Ising model on the layered tetragonal lattice, with J₁, J₂, J₃ and J₄

The infinite layered tetragonal lattice consists of the integer points (x, y, z), with metric R² = 2x² + 2y² + 3z². Each site has a spin σ = ±1, and H = Σ J σᵢσⱼ, counting each pair once, with couplings labelled by symmetry class.

class | R² | example | pairs per site
1 | 2 | (0,0,0) to (1,0,0) | 2
2 | 3 | (0,0,0) to (0,0,1) | 1
3 | 4 | (0,0,0) to (1,1,0) | 2
4 | 5 | (0,0,0) to (1,0,1) | 4

Bound the ground-state energy per site, E₀, for (J₁, J₂, J₃, J₄) = (4, 3, 2, 1), (4, −3, 2, −1), (3, 1, 1, 1), (−5, 4, 3, 1) and (−3, 1, 1, −1).

With spatial averages C = ⟨σᵢσⱼ⟩, the energy per site is E = 2J₁C₁ + J₂C₂ + 2J₃C₃ + 4J₄C₄. An inequality that holds in every state of a small cluster can be averaged over all the cluster's symmetry images. That makes it a linear constraint on these moments in any configuration, periodic or not. Below, a, b, c, … are the values on a cluster's sites, in order, and brackets give the classes of their pairs. Each step adds a constraint that the last optimum violates, and minimizes E again. The steps were picked from a wider search, with the final certificate known.

For (4, 3, 2, 1), E = 8C₁ + 3C₂ + 4C₃ + 4C₄. Term by term, E ≥ −19 at the moments (C₁, C₂, C₃, C₄) = (−1, −1, −1, −1).
On the right triangle a (0,0,0), b (1,0,0), c (0,1,0) [ab, ac in class 1; bc in 3], ⟨(a+b+c)²⟩ = 3 + 4C₁ + 2C₃ ≥ 1, as the sum is odd, so L₁ = 1 + 2C₁ + C₃ ≥ 0. It was −2 at the last optimum; now linear programming gives E ≥ −11 at (−1, −1, 1, −1).
On the right triangle a (0,0,0), b (1,0,0), c (0,0,1) [ab in 1; ac in 2; bc in 4], (a+b+c)² ≥ 1 gives L₂ = 1 + C₁ + C₂ + C₄ ≥ 0. It was −2; now E ≥ −8 at (0, 0, −1, −1).
On (1,0,0), (0,1,0), (0,0,1) [ab in 3; ac, bc in 4], (a+b+c)² ≥ 1 gives L₃ = 1 + C₃ + 2C₄ ≥ 0. It was −2; now E ≥ −7 at (0, −1, −1, 0).
The certificate is E + 7 = (5/2)L₁ + 3L₂ + (1/2)L₃ + (1 + C₃), in which no term is negative. From above, a search of periodic cells suggests σ = −1 only where y + z ≡ 0 mod 2 (2-site cell). Per cell 2 of 4, 2 of 2, 4 of 4 and 4 of 8 pairs are antiparallel, which matches the optimum, so E₀ = −7.
Relative to the ordering energy (a uniformly random configuration’s energy minus this one’s), 7, the gap went 171%, 57%, 14%, 0, and dropping one constraint reopens it to 71% (L₁), 57% (L₂) or 14% (L₃). For general couplings the multipliers are (2J₁ − J₂)/2 on L₁, J₂ on L₂, (4J₄ − J₂)/2 on L₃ and J₂ + 2J₃ − J₁ − 2J₄ on (1 + C₃). Varying J₂ alone, the proof holds for 2 ≤ J₂ ≤ 4. Below 2 the structure is beaten by σ = −1 only where x + y ≡ 0 mod 2 (2-site cell), with moments (−1, 1, 1, −1).

For (4, −3, 2, −1), E = 8C₁ − 3C₂ + 4C₃ − 4C₄. With L₁ to L₃, E ≥ −11 at (−1, 1, 1, 1).
On the sites of L₂, (a+b−c)² ≥ 1 gives L₄ = 1 + C₁ − C₂ − C₄ ≥ 0. It was −2; now E ≥ −8 at (0, 0, −1, 1).
On the sites of L₃, (a+b−c)² ≥ 1 gives L₅ = 1 + C₃ − 2C₄ ≥ 0. It was −2; now E ≥ −7 at (0, 1, −1, 0).
The certificate is E + 7 = (5/2)L₁ + 3L₄ + (1/2)L₅ + (1 + C₃). Take σ = −1 only where y ≡ 0 mod 2 (2-site cell). Per cell 2 of 4, 0 of 2, 4 of 4 and 4 of 8 pairs are antiparallel, which matches the optimum, so E₀ = −7.
Relative to the ordering energy, 7, the gap went 57%, 14%, 0, and dropping one constraint reopens it to 71% (L₁), 57% (L₄) or 14% (L₅). As C₁ = (1/2)L₁ − (1/2)(1 + C₃), any configuration within ε of E₀ has −(1/2)ε ≤ C₁ ≤ (1/5)ε.

For (3, 1, 1, 1), E = 6C₁ + C₂ + 2C₃ + 4C₄. With L₁ to L₅, E ≥ −7 at (−1, 1, 1, −1).
The certificate is E + 7 = 2L₁ + L₂ + (1 + C₁) + 3(1 + C₄). Take σ = −1 only where x + y ≡ 0 mod 2 (2-site cell). Per cell 4 of 4, 0 of 2, 0 of 4 and 8 of 8 pairs are antiparallel, which matches the optimum, so E₀ = −7.
Relative to the ordering energy, 7, dropping one constraint reopens the gap to 14% (L₁) or 29% (L₂). The simpler choice of σ = +1 everywhere has moments (1, 1, 1, 1), so the certificate's nonzero terms are L₁ = 4, L₂ = 4, 1 + C₁ = 2 and 1 + C₄ = 2, and it lies 2·4 + 4 + 2 + 3·2 = 20 above the lower bound.

For (−5, 4, 3, 1), E = −10C₁ + 4C₂ + 6C₃ + 4C₄. With L₁ to L₅, E ≥ −20 at (1, −1, −1, 0).
On the sites of L₁, (b+c−a)² ≥ 1 gives L₆ = 1 − 2C₁ + C₃ ≥ 0. It was −2; now E ≥ −12 at (1, −1, 1, −1).
The certificate is E + 12 = 2L₃ + 4L₆ + 2(1 − C₁) + 4(1 + C₂). Take σ = −1 only where z ≡ 0 mod 2 (2-site cell). Per cell 0 of 4, 2 of 2, 0 of 4 and 8 of 8 pairs are antiparallel, which matches the optimum, so E₀ = −12.
Relative to the ordering energy, 12, the gap went 67%, 0, and dropping one constraint reopens it to 67% (L₆). Dropping just L₃ costs nothing. For general couplings the multipliers are 2J₄ on L₃, 2J₃ − 2J₄ on L₆, 4J₄ − 2J₁ − 4J₃ on (1 − C₁) and J₂ on (1 + C₂). Varying J₂ alone, the proof holds for J₂ ≥ 0.

For (−3, 1, 1, −1), E = −6C₁ + C₂ + 2C₃ − 4C₄. With L₁ to L₆, E ≥ −9 at (1, −1, 1, 1).
On the sites of L₂, (a−b+c)² ≥ 1 gives L₇ = 1 − C₁ + C₂ − C₄ ≥ 0. It was −2; now E ≥ −7 at (1, 1, 1, 1).
The certificate is E + 7 = (3/2)L₅ + (1/2)L₆ + L₇ + 4(1 − C₁). Take σ = +1 everywhere. Per cell 0 of 2, 0 of 1, 0 of 2 and 0 of 4 pairs are antiparallel, which matches the optimum, so E₀ = −7.
Relative to the ordering energy, 7, the gap went 29%, 0, and dropping one constraint reopens it to 14% (L₆) or 29% (L₇). Dropping just L₅ costs nothing. For general couplings the multipliers are (−J₂ − 4J₄)/2 on L₅, (J₂ + 4J₃ + 4J₄)/2 on L₆, J₂ on L₇ and −2J₁ − 2J₂ − 4J₃ − 4J₄ on (1 − C₁). Varying J₄ alone, the proof holds for −5/4 ≤ J₄ ≤ −1/4. Above −1/4 the structure is beaten by σ = −1 only where z ≡ 0 mod 2 (2-site cell), with moments (1, −1, 1, −1).

The searches whose results were kept took 0.9 s.